Free energy of the hard-core lattice gas on the trilayer square lattice with two types of bond

The infinite trilayer square lattice has sites A, B and C in each cell (x,y). With a bare letter meaning cell 0, the bonds of type 1 are the translates of A–A(1,0), A–A(0,1), B–B(1,0), B–B(0,1), C–C(1,0) and C–C(0,1); those of type 2 are the translates of A–B and B–C. Each site holds n = 0 or 1 particles. The Boltzmann weight has a factor (1 − nᵢnⱼ) for each bond of type 1, (10/11)^(nᵢnⱼ) for each bond of type 2 and (1/2)^nᵢ for each site. Z sums these weights on a box of N sites with free boundaries. Bound p = lim (ln Z)/N, which is −βf per site.

Bounds are rounded outwards (lower ones down, upper ones up). Gaps and percentages come from the printed numbers.

Label sublattices by x + y mod 2, and give the states 0, 1 independent probabilities (1, 0) on A₀, B₀ and C₀; (2/3, 1/3) on A₁, B₁ and C₁, which breaks no exclusion. By Gibbs–Bogoliubov, p is at least any state's entropy plus its mean log weight, here 0.3183 + (1/27) ln(10/11) + (1/6) ln(1/2), so p ≥ 0.1992.

Order the sites by y, then x, then letter, and write the weight as a product of one factor W per site, which depends on that site and on a few earlier ones, its shield. Summing over the last site turns its W into a number R(shield), and so on backwards, so each site multiplies Z by between min R and max R. Moving a positive factor from some sites in one W to their translates in another leaves p unchanged, and can make R more even. Each site is numbered 0, and its shield 1, 2, … is the first k of its list, but always includes those before the semicolon, with which it interacts.
A: A(−1,0), A(0,−1); A(1,−1), A(2,−1), B(−1,0), B(0,−1), B(1,−1), A(3,−1), A(−2,0), B(2,−1), A(4,−1), A(−3,0)
B: A, B(−1,0), B(0,−1); B(1,−1), B(2,−1), C(−1,0), C(0,−1), C(1,−1), B(3,−1), B(−2,0), A(1,−1), C(2,−1)
C: B, C(−1,0), C(0,−1); C(1,−1), C(2,−1), C(3,−1), C(−2,0), B(1,−1), B(−1,0), B(2,−1), C(4,−1), C(−3,0)
States that break an exclusion within the shield cannot occur, and are left out.

With nothing moved, only the sites that interact with site 0 matter.
A: W = (1 − n₀n₁)(1 − n₀n₂) · (1/2)^n₀, so R(00) = 1 + 1/2 = 3/2, R(01) = R(10) = R(11) = 1.
B: W = (1 − n₀n₂)(1 − n₀n₃) · (10/11)^(n₀n₁) · (1/2)^n₀, so R(000) = 1 + 1/2 = 3/2, R(100) = 1 + 5/11 = 16/11, and otherwise R = 1.
C: W = (1 − n₀n₂)(1 − n₀n₃) · (10/11)^(n₀n₁) · (1/2)^n₀, so R(000) = 1 + 1/2 = 3/2, R(100) = 1 + 5/11 = 16/11, and otherwise R = 1.
Hence 1 × 1 × 1 ≤ e^(3p) ≤ 3/2 × 3/2 × 3/2, and 0.000 ≤ p ≤ 0.406.

At k = 2, move factors from 1 of A to 0 of A; 2 of A to 0 of A; 2 of B to 0 of B; 3 of B to 0 of B; 2 of C to 0 of C and 3 of C to 0 of C.
A: W = (1 − n₀n₁)(1 − n₀n₂) · (1/2)^n₀ · (6/7)^(2n₀ − n₁ − n₂), so R(00) = 1 + 18/49 = 67/49, R(01) = R(10) = 7/6, R(11) = 49/36.
B: W = (1 − n₀n₂)(1 − n₀n₃) · (10/11)^(n₀n₁) · (1/2)^n₀ · (6/7)^(2n₀ − n₂ − n₃), so R(000) = 1 + 18/49 = 67/49, R(011) = R(111) = 49/36, R(100) = 1 + 180/539 = 719/539, and otherwise R = 7/6.
C: W = (1 − n₀n₂)(1 − n₀n₃) · (10/11)^(n₀n₁) · (1/2)^n₀ · (6/7)^(2n₀ − n₂ − n₃), so R(000) = 1 + 18/49 = 67/49, R(011) = R(111) = 49/36, R(100) = 1 + 180/539 = 719/539, and otherwise R = 7/6.
Hence 7/6 × 7/6 × 7/6 ≤ e^(3p) ≤ 67/49 × 67/49 × 67/49, and 0.154 ≤ p ≤ 0.313.

Next, arbitrary moved factors are optimized for each side separately, the lower one by a local search. The upper bound is then the Markov entropy decomposition, which replaces the entropy per site by that of a site given its shield. Gaps are relative to Δ ≈ 0.268, the midpoint of the best bounds.
k | shield states | p ≥ | p ≤ | gap/Δ | time
2 | 20 | 0.257 | 0.312 | 21% | 0.09 s
3 | 22 | 0.257 | 0.299 | 16% | 0.08 s
4 | 34 | 0.260 | 0.272 | 4.5% | 0.09 s
5 | 60 | 0.2659 | 0.2716 | 2.1% | 0.1 s
6 | 112 | 0.2659 | 0.2708 | 1.8% | 0.2 s
8 | 312 | 0.2668 | 0.2695 | 1.0% | 0.3 s
10 | 744 | 0.2672 | 0.2684 | 0.45% | 0.8 s
12 | 2,195 | 0.26762 | 0.26817 | 0.21% | 4 s

Adding A(2,−1) for A, B(1,−1) for B and C(1,−1) for C at k = 4 divides the gap by 3.5, while adding B(0,−1) for A, C(−1,0) for B and C(3,−1) for C at k = 6 removes 14% of it. The Bethe approximation, 0.2662, lies 0.53% of Δ below the best lower bound. At k = 8, the upper bound is 0.406 with nothing moved, 0.3120 with one-site factors, 0.2698 with pairs and 0.2695 with triples, as with all factors.

The local distribution that attains the k = 12 upper bound has, uncertified, ⟨nᵢnⱼ⟩ = 0.024 on type 2 and ⟨nᵢ⟩ = 0.171, against 0.056 and 0.167 in the product state. With the weight (1/2)^(nᵢ) changed to w^(nᵢ), the bounds on p are these.
w | product state ≥ | k = 8 ≥ | k = 8 ≤
1/5 | 0.090 | 0.14169 | 0.14198
1/3 | 0.141 | 0.2045 | 0.2056
2/5 | 0.165 | 0.2311 | 0.2328
1/2 | 0.199 | 0.2668 | 0.2695
3/5 | 0.230 | 0.2986 | 0.3025
2/3 | 0.250 | 0.3181 | 0.3228
4/5 | 0.287 | 0.3535 | 0.3602